Two unequal rooms joined by two doors

The hard box 0 < x < 13, 0 < y < 11 has a thin hard wall at x = 7, open for 0 < y < 5 and 6 < y < 10. Bound the lowest levels of the continuum −∇².

Bounds, including those on the lowest level's shift, are rounded outwards (lower ones down, upper ones up). Gaps, percentages and the shift come from the printed numbers.

Without the wall, the first levels are 290π²/20449 = 0.1400 and 653π²/20449 = 0.3152. With the doors shut, the first is 170π²/5929 = 0.282987. At energy E, the mode sin qy with q = mπ/11 has κ = √(q² − E), and with unit value at the wall and zero at both ends, its slope drops there by D = κ(coth 7κ + coth 6κ).

Weinstein's method lowers the levels by relaxing ψ = 0 on the wall to the single condition ∫gψ dy = 0. Take g = 12 on (5, 5.25), 5 on (5.25, 5.75), 12 on (5.75, 6), 6 on (10, 10.25) and 1 on (10.25, 11), so that G = ∫g sin qy dy = [12 cos(5q) − 7 cos(21q/4) + 7 cos(23q/4) − 12 cos(6q) + 6 cos(10q) − 5 cos(41q/4) − cos(11q)]/q. At E = 0.214:

m | κ | D | G | G²/D ≤
1 | 0.36391i | −0.7944 | 8.913 | −100.0
2 | 0.3351 | 0.6886 | −0.876 | 1.2
3 | 0.7212 | 1.443 | −6.910 | 33.1
4 | 1.0445 | 2.089 | −1.560 | 1.2
5 | 1.351 | 2.702 | 9.360 | 32.5
6 | 1.650 | 3.300 | −1.904 | 1.1
7 | 1.945 | 3.890 | −4.818 | 6.0
8 | 2.2375 | 4.475 | −1.846 | 0.8
9 | 2.5284 | 5.057 | 7.368 | 10.8
10 | 2.8183 | 5.637 | −1.419 | 0.4

The later terms add at most 12.8, for a total of at most −0.1. A negative total means that the constraint removes the one level below E, so λ₁ ≥ 0.214. From above, let ψ solve −∇²ψ = Eψ in each room. Across the doors it is piecewise linear, with 0 at the ends and 6 at 2.5, 5 at 4.5, 4 at 6.5, 5 at 8 and 3 at 9.5. Its transform is F = [29/10 sin(5q/2) + 19/2 sin(9q/2) − 10 sin(5q) − 8 sin(6q) + 22/3 sin(13q/2) + 2 sin(8q) + 14/3 sin(19q/2) − 6 sin(10q)]/q². At E = 0.221:

m | κ | D | F | F²D ≤
1 | 0.373407i | −0.9362 | 24.440 | −559.2
2 | 0.32445 | 0.6694 | 3.726 | 9.3
3 | 0.7163 | 1.433 | 12.006 | 206.6
4 | 1.041 | 2.082 | 1.019 | 2.2
5 | 1.3484 | 2.697 | −7.966 | 171.2
6 | 1.648 | 3.296 | 1.100 | 4.0
7 | 1.943 | 3.886 | 2.148 | 18.0
8 | 2.236 | 4.472 | 0.648 | 1.9
9 | 2.527 | 5.054 | −3.502 | 62.0
10 | 2.817 | 5.634 | 0.643 | 2.4

The later terms add at most 80.3, for a total of at most −1.3. This has the sign of ∫|∇ψ|² − Eψ², so λ₁ ≤ 0.221. With several functions of each kind the sums become matrices, whose negative eigenvalues count the levels. The first row below starts afresh, with a constant g on each piece of wall and a single hat function in each door, and later rows subdivide these, most finely near the wall's tips.

functions g, ψ | λ₁ | λ₂ | λ₃ | λ₄ | λ₁'s gap/shift | time
2, 2 | 0.212 to 0.238 | 0.3213 to 0.3261 | 0.393 to 0.423 | 0.5603 to 0.5624 | 39% | 0.1 s
7, 8 | 0.2142 to 0.2191 | 0.3217 to 0.3225 | 0.4024 to 0.4088 | 0.5608 to 0.5614 | 7.3% | 0.1 s
14, 18 | 0.2155 to 0.2166 | 0.3218 to 0.3221 | 0.4036 to 0.4050 | 0.5609 to 0.5611 | 1.6% | 0.2 s
31, 36 | 0.21593 to 0.21606 | 0.3219 to 0.3220 | 0.4040 to 0.4042 | 0.5609 to 0.5611 | 0.19% | 0.4 s

The shift of λ₁ from the shut room is 0.06692 to 0.06706, and the table divides by the first. That is 47% of what removing the wall would give, with 82% of it open.